Six pairs in 10 uncorrelated levels, with a separable coupling

A grain has 10 twofold levels at ε₁, …, ε₁₀ = 0, 0, 0.8, 1, 2.7, 3.7, 3.7, 6.3, 8.2, 9. With b_i† creating a pair in level i and n_i = b_i†b_i = 0 or 1, H = Σ 2ε_i n_i − Σ G_ij b_i†b_j, where G_ij = 2·ij/100. Bound the lowest energy E of 12 electrons that are all paired (210 states).

After allowing for any numerical error, bounds are rounded outwards (lower ones down, upper ones up). Gaps come from the printed numbers.

The best single filling of six levels gives E ≤ 16.4 − 2.08 = 14.32. Second-order perturbation theory lowers that by 0.84²/0.26 + 1.12²/4.9 + 1.4²/9.58 + 0.6²/1.78 + … (24 terms) ≈ 4.151, to 10.169, which the bounds below show to be over E. ⟨H⟩ is linear in the positive matrix P_ij = ⟨b_i†b_j⟩ of trace 6, and a single pair's energies are ≥ −0.53, −0.01, 0.71, 1.76, 3.96, …, so E ≥ 6·(−0.53) = −3.18. Yang's cap of 6·5/10 = 3 on P's eigenvalues gives E ≥ 3·(−0.53) + 3·(−0.01) ≥ −1.62.

Projected BCS gives E ≤ 10.161 and diagonalization gives E ≤ 10.139, a gain of 4.181 on the single filling, and gaps are shares of that. Minimizing ⟨H⟩ under more and more conditions that every state obeys (⪰ 0 marks a Gram matrix) gives lower bounds:
(1) P ⪰ 0, ⟨n_i⟩ ≤ 1 and Σ⟨n_i⟩ = 6 (55 moments, 30 ms): E ≥ −1.346, gap 275%. This optimum has |P(1,2)| = 1.00, above √((1 − ⟨n₁⟩)(1 − ⟨n₂⟩)) = √((1 − 1.00)(1 − 1.00)), which (2) forbids.
(2) Holes, ⟨b_i b_j†⟩ ⪰ 0 (55 moments, 30 ms): E ≥ 7.137, gap 72%.
(3) Positive density matrices for all 45 sets of two levels (100 moments, 0.1 s): E ≥ 7.137, no gain to these digits.
(4) ⟨n_i n_j⟩ ⪰ 0 and Σ_j ⟨n_i n_j⟩ = 6⟨n_i⟩ (100 moments, 0.1 s): E ≥ 10.044, gap 2.3%.
(5) The 20 matrices ⟨m b_i†b_j + (1 − m) b_j b_i†⟩ ⪰ 0, with m = n_k or 1 − n_k and i, j ≠ k (100 moments, 0.2 s): E ≥ 10.044, no gain to these digits.
(6) Both halves of (5) separately, with Σ_(k≠i,j) ⟨n_k b_i†b_j⟩ = 5 P_ij for i ≠ j (460 moments, 0.4 s): E ≥ 10.051, gap 2.1%.
At (5), dropping (2) gives 10.034, (3) gives 7.699 and (4) gives 9.157.

Some of the moments at some of these optima (uncertified), beside the trial states':
optimum | (1) | (2) | (4) | projected BCS | diagonalization
⟨n₁⟩ | 1.00 | 0.99 | 1.00 | 1.00 | 1.00
⟨n₃⟩ | 1.00 | 0.81 | 0.96 | 0.95 | 0.96
⟨n₄⟩ | 1.00 | 0.67 | 0.92 | 0.92 | 0.93
⟨n₅⟩ | 0.56 | 0.50 | 0.75 | 0.74 | 0.74
⟨n₆⟩ | 0.39 | 0.50 | 0.47 | 0.49 | 0.48
⟨n₇⟩ | 0.53 | 0.50 | 0.53 | 0.53 | 0.53
⟨n₈⟩ | 0.21 | 0.49 | 0.17 | 0.17 | 0.17
⟨n₉⟩ | 0.15 | 0.31 | 0.11 | 0.11 | 0.11
⟨n₁₀⟩ | 0.16 | 0.29 | 0.10 | 0.10 | 0.10
P(6,1) | 0.62 | 0.08 | 0.04 | 0.04 | 0.04
P(6,5) | 0.47 | 0.50 | 0.29 | 0.28 | 0.28
P(6,7) | 0.45 | 0.50 | 0.38 | 0.33 | 0.34
P(6,8) | 0.29 | 0.50 | 0.22 | 0.23 | 0.23
P(6,10) | 0.25 | 0.38 | 0.17 | 0.19 | 0.18
P's top eigenvalue | 6.00 | 3.29 | 1.78 | 1.78 | 1.77

In all, E is 10.051 to 10.139, with the lower bound from step (6), whose own certificate isn't printed. Other sectors are bounded by separate runs of step (6) and of the trial states. A single electron added to level 7 blocks it and brings ε = 3.7, for an energy of 16.476 to 16.526, while 6 pairs have 10.051 to 10.139 and 7 have 17.670 to 17.776. The first minus the mean of the other two, an odd–even difference, is 2.518 to 2.666, so an unpaired electron in this level costs energy.